Relaxation rate of a facilitated spin chain

In equilibrium the sites of an infinite chain independently hold 0 or 1, with probabilities 1/3 and 2/3. Site i is redrawn at rate 1 if at least one of the sets {i − 1, i + 1}, {i − 1, i + 2} and {i + 1, i + 2} holds only 1's, and is frozen otherwise. Bound the generator's gap Δ.

All bounds are rounded outwards (lower ones down, upper ones up). The percentage width comes from the printed bounds, as does the percentage after “at least”, which is rounded down.

Minus the generator is H = Σhᵢ, where hᵢ = g(1 − average over site i), and the rate g depends on the context, which is written with a dot for that site. A site with 11 on its right is always mobile, so that string can spread to free any site, and only constants are invariant.

On 2 free sites (in parentheses) between fixed ones, the nonzero blocks of H are
0(00,01,10,11)11 (and 1 more with this spectrum): [[2,−2,0,0], [−1,3,0,−2], [0,0,2,−2], [0,−1,−1,2]]/3, characteristic polynomial x(x − 1)(3x² − 6x + 2), eigenvalues 0, (3 − √3)/3, 1, (3 + √3)/3
0(01,10,11)10 (and 1 more with this spectrum): [[2,0,−2], [0,2,−2], [−1,−1,2]]/3, eigenvalues 0, 2/3, 4/3
0(10,11)01 (and 1 more with this spectrum): [[2,−2], [−1,1]]/3, eigenvalues 0, 1
1(00,01,10,11)11: [[4,−2,−2,0], [−1,3,0,−2], [−1,0,3,−2], [0,−1,−1,2]]/3, eigenvalues 0, 1 (×2), 2

On 3 free sites, the slowest blocks of H are
0(000,001,010,011,100,101,110,111)11: [[2,−2,0,0,0,0,0,0], [−1,3,0,−2,0,0,0,0], [0,0,2,−2,0,0,0,0], [0,−1,−1,4,0,0,0,−2], [0,0,0,0,4,−2,−2,0], [0,0,0,0,−1,3,0,−2], [0,0,0,0,−1,0,3,−2], [0,0,0,−1,0,−1,−1,3]]/3, characteristic polynomial x(x − 1)²(9x² − 21x + 8)(9x³ − 33x² + 32x − 6), eigenvalues 0, 0.245, (7 − √17)/6, 1 (×2), 1.25, …
0(001,010,011,100,101,110,111)10: [[2,0,−2,0,0,0,0], [0,2,−2,0,0,0,0], [−1,−1,4,0,0,0,−2], [0,0,0,2,0,−2,0], [0,0,0,0,2,0,−2], [0,0,0,−1,0,3,−2], [0,0,−1,0,−1,−1,3]]/3, characteristic polynomial x(3x − 2)(243x⁵ − 1296x⁴ + 2511x³ − 2160x² + 804x − 104), eigenvalues 0, 0.289, 0.464, 2/3, 1.04, …
1(001,010,011,101,110,111)01: [[2,0,0,−2,0,0], [0,4,−2,0,−2,0], [0,−1,3,0,0,−2], [−1,0,0,3,0,−2], [0,−1,0,0,3,−2], [0,0,−1,−1,−1,3]]/3, characteristic polynomial x(x − 1)²(27x³ − 108x² + 123x − 32), eigenvalues 0, 0.368, 1 (×2), 1.53, 2.10

Upper bounds. A test function Σₓe^(ikx)uₓ gives Δ ≤ f/S, its Dirichlet form over its variance, per site. Below, [w] is 1 where the string w occurs and 0 elsewhere. For u = [000000] at k = 0, f sums probability × rate × |change|² over one direction of each move that contributes: 00000(1→0)11 8/6561 × 1/3 × 1. S is the Fourier sum of the covariances at all distances, and both come from unrounded values. The best few distinct bounds from each length of string, with k the best multiple of π/2 or π/3 for each u:
u | mean | covariance at distance 0, 1, … | k | S | f | Δ ≤
[0] | 1/3 | 2/9 | 0 | 2/9 | 40/243 | 20/27
[00] | 1/9 | 8/81, 2/81 | 0 | 4/27 | 16/243 | 4/9
[01] | 2/9 | 14/81, −4/81 | π | 22/81 | 56/243 | 28/33
[000] | 1/27 | 26/729, 8/729, 2/729 | 0 | 46/729 | 8/729 | 4/23
[100] | 2/27 | 50/729, −4/729, −4/729 | π/2 | 58/729 | 40/729 | 20/29
[0000] | 1/81 | 80/6561, 26/6561, 8/6561, 2/6561 | 0 | 152/6561 | 8/2187 | 3/19
[00000] | 1/243 | 242/59049, 80/59049, 26/59049, 8/59049, … | 0 | 158/19683 | 8/6561 | 12/79
[000000] | 1/729 | 0.00137, 0.000455, 80/531441, 26/531441, … | 0 | 1444/531441 | 8/19683 | 54/361
Optimizing u on 2, 3, 7, 9 sites (2, 4, 64, 256 parameters, 0.3 s) gives Δ ≤ 4/9, 0.170, 0.0957, 0.0859 at k = 0.

Lower bounds. Let εₘ be the least nonzero level of m consecutive terms with the worst fixed boundary. Terms more than 2 apart commute, so their products are ≥ 0, and ‖h‖ ≤ 1. Squaring the block and adding its translates, as Knabe did, then gives Δ ≥ (mεₘ − 2²)/(m − 2), which no length below makes positive. More flexibly, a semidefinite program makes Σᵢⱼhᵢhⱼ/(m − |i − j|) − γΣhᵢ/m + Y⊗1 − 1⊗Y ≥ 0 on the block, where Y acts on the excited states of m − 1 terms, within each class of strings that they connect. Over all translates Y cancels and only distant products are missing, so H² ≥ γH and Δ ≥ γ.
m | largest matrix | εₘ ≥ | that boundary | unknowns in Y | γ | seconds
3 | 8 | 0.2454 | 0…11 | 26 | fails (≈ −0.14) | 0.03
4 | 16 | 0.1729 | 0…11 | 133 | 0.00664 | 0.07
5 | 32 | 0.1378 | 0…11 | 585 | 0.0504 | 0.2
6 | 64 | 0.1177 | 0…11 | 2455 | 0.0586 | 4
7 | 128 | 0.1053 | 0…11 | – | not run | 0.05
8 | 256 | 0.0970 | 0…11 | – | not run | 0.1

What mattered at m = 5. Each version of that inequality is limited by a worst block state (uncertified), whose products at distance 0, 1, … add up to about the best γ, in units of its energy. With Y = 0 it has 22, 31, 28, 11, 8% of its energy on successive terms, whereas Y forces equal shares.
version | % of its energy in the leading contexts | products by distance | γ
Y = 0 | 0·11: 78, 1·11: 14, 1·01: 6, 1·10: 2 | 1.000, −0.519, −0.716, 0.033, 0.003 | none
no products beyond distance 2 | 0·11: 74, 1·01: 13, 1·11: 9, 1·10: 4 | 1.000, −0.476, −0.597 | none
full | 0·11: 86, 1·01: 8, 1·11: 4, 1·10: 2 | 1.0000, −0.5666, −0.4288, 0.0351, 0.0107 | 0.0504

So 0.0586 ≤ Δ ≤ 0.0859, a width of 32% of the upper bound. The level ε₈ exceeds Δ by at least 12%.